Free energy of a four-state model with exclusions on the square lattice

Each site of the infinite square lattice is in one of the states a, b, c, d. Nearest neighbours must form one of the pairs ab, ac, ad, bc, in either order. The states have activities (1, 2, 3, 1). Bound κ = lim Z^(1/N), where Z sums these weights on a rectangle of N sites with free boundaries. The free energy per site is −kT ln κ.

Bounds are rounded outwards (lower ones down, upper ones up). Gaps and percentages come from the printed numbers.

Let λₙ and μₙ be the growth factors of Z per row on an open strip and on a cylinder, with rows of n sites. Building Z column by column instead uses a matrix S that is symmetric, because the weights are mirror symmetric. Rayleigh's principle for S, with half of a strip as trial vector, gives κ^(n−m) ≥ λₙ/λₘ for odd m < n, and tr Sⁿ gives κⁿ ≤ μₙ for even n (Calkin–Wilf).

Each growth factor is the top eigenvalue of a transfer matrix T. Rows equivalent under spatial symmetry form one class, as do those joined by a slash, which continue alike. Entry (i, j) sums the weights of all rows of class j that can follow one of class i. Rows that are forbidden, or that nothing can follow, are left out.

Strip of 1, on a, b, c, d: T = [0 2 3 1; 1 0 3 0; 1 2 0 0; 1 0 0 0] has the characteristic factor x⁴ − 12x² − 12x + 6, so λ₁ ≈ 3.8367.
Strip of 2, on ab/ac, ad, bc: T = [5 1 6; 5 1 0; 5 0 6] has the characteristic factor x³ − 12x² + 6x + 30, so λ₂ ≈ 11.228. Closing it changes nothing, so μ₂ = λ₂.
Strip of 3, on aba, abc, aca, acb, ada, bab, bac, bad, bcb, cac, cad, cbc, dad: T = [0 0 0 0 0 4 12 4 12 9 6 0 1; 0 0 0 6 0 4 6 2 12 0 0 0 0; 0 0 0 0 0 4 12 4 0 9 6 18 1; 0 6 0 0 0 0 6 0 0 9 3 18 0; 0 0 0 0 0 4 12 4 0 9 6 0 1; 2 12 3 0 1 0 0 0 0 0 0 18 0; 2 6 3 6 1 0 0 0 0 0 0 0 0; 2 6 3 0 1 0 0 0 0 0 0 0 0; 2 12 0 0 0 0 0 0 0 9 0 18 0; 2 0 3 12 1 0 0 0 12 0 0 0 0; 2 0 3 6 1 0 0 0 0 0 0 0 0; 0 0 3 12 0 4 0 0 12 0 0 0 0; 2 0 3 0 1 0 0 0 0 0 0 0 0] maps (51, 39, 57, 50, 32, 48, 25, 16, 54, 46, 18, 48, 9) to (1735, 1322, 1951, 1716, 1087, 1637, 839, 539, 1848, 1553, 605, 1611, 305), so 839/25 ≤ λ₃ ≤ 1716/50. Numerically, λ₃ ≈ 33.955.
Cylinder of 3, on abc alone: μ₃ = 12.
Cylinder of 4, on abab, abac, abad, abcb, acac, acad, acbc, adad, bcbc: T = [4 12 4 24 9 6 0 1 36; 4 12 4 12 9 6 18 1 0; 4 12 4 12 9 6 0 1 0; 4 6 2 24 0 0 18 0 36; 4 12 4 0 9 6 36 1 36; 4 12 4 0 9 6 18 1 0; 0 6 0 12 9 3 36 0 36; 4 12 4 0 9 6 0 1 0; 4 0 0 24 9 0 36 0 36] maps (33, 20, 13, 34, 39, 16, 39, 9, 43) to (3244, 1990, 1288, 3344, 3832, 1582, 3879, 880, 4251), so 880/9 ≤ μ₄ ≤ 1990/20. Numerically, μ₄ ≈ 98.927.

Each eigenvalue lies between a Rayleigh quotient and the largest ratio (Tv)ᵢ/vᵢ of a positive vector (Collatz–Wielandt), and what follows uses those enclosures unrounded, or the exact values. The table takes the best m, and gives the least gap so far in ln κ over the estimated entropy, Δ ≈ 0.39 per site. The time at n = 5 includes finding μ₅.
n | m | κ ≥ | κ ≤ | gap/Δ | time
2 | 1 | 2.9263 | 3.3508 | 35% | <0.01 s
3 | 1 | 2.9749 | – | 31% | <0.01 s
4 | 3 | 3.0768 | 3.1538 | 6.3% | 0.01 s
5 | 3 | 3.0914 | – | 5.1% | 0.03 s
6 | 5 | 3.1214 | 3.1386 | 1.4% | 0.06 s
7 | 5 | 3.1253 | – | 1.1% | 0.07 s
8 | 7 | 3.1330 | 3.1369 | 0.32% | 2 s
9 | 7 | 3.1339 | – | 0.25% | 2 s

Parity matters here: μ₃^(1/3) = 2.289 is below κ.

Altogether 3.1339 ≤ κ ≤ 3.1369, so 1.14227 ≤ ln κ ≤ 1.14324. Averaging each interaction independently, like Pauling, gives κ ≈ 7 × (24/49)² = 1.6793, whose logarithm lies 160% of Δ below the lower bound.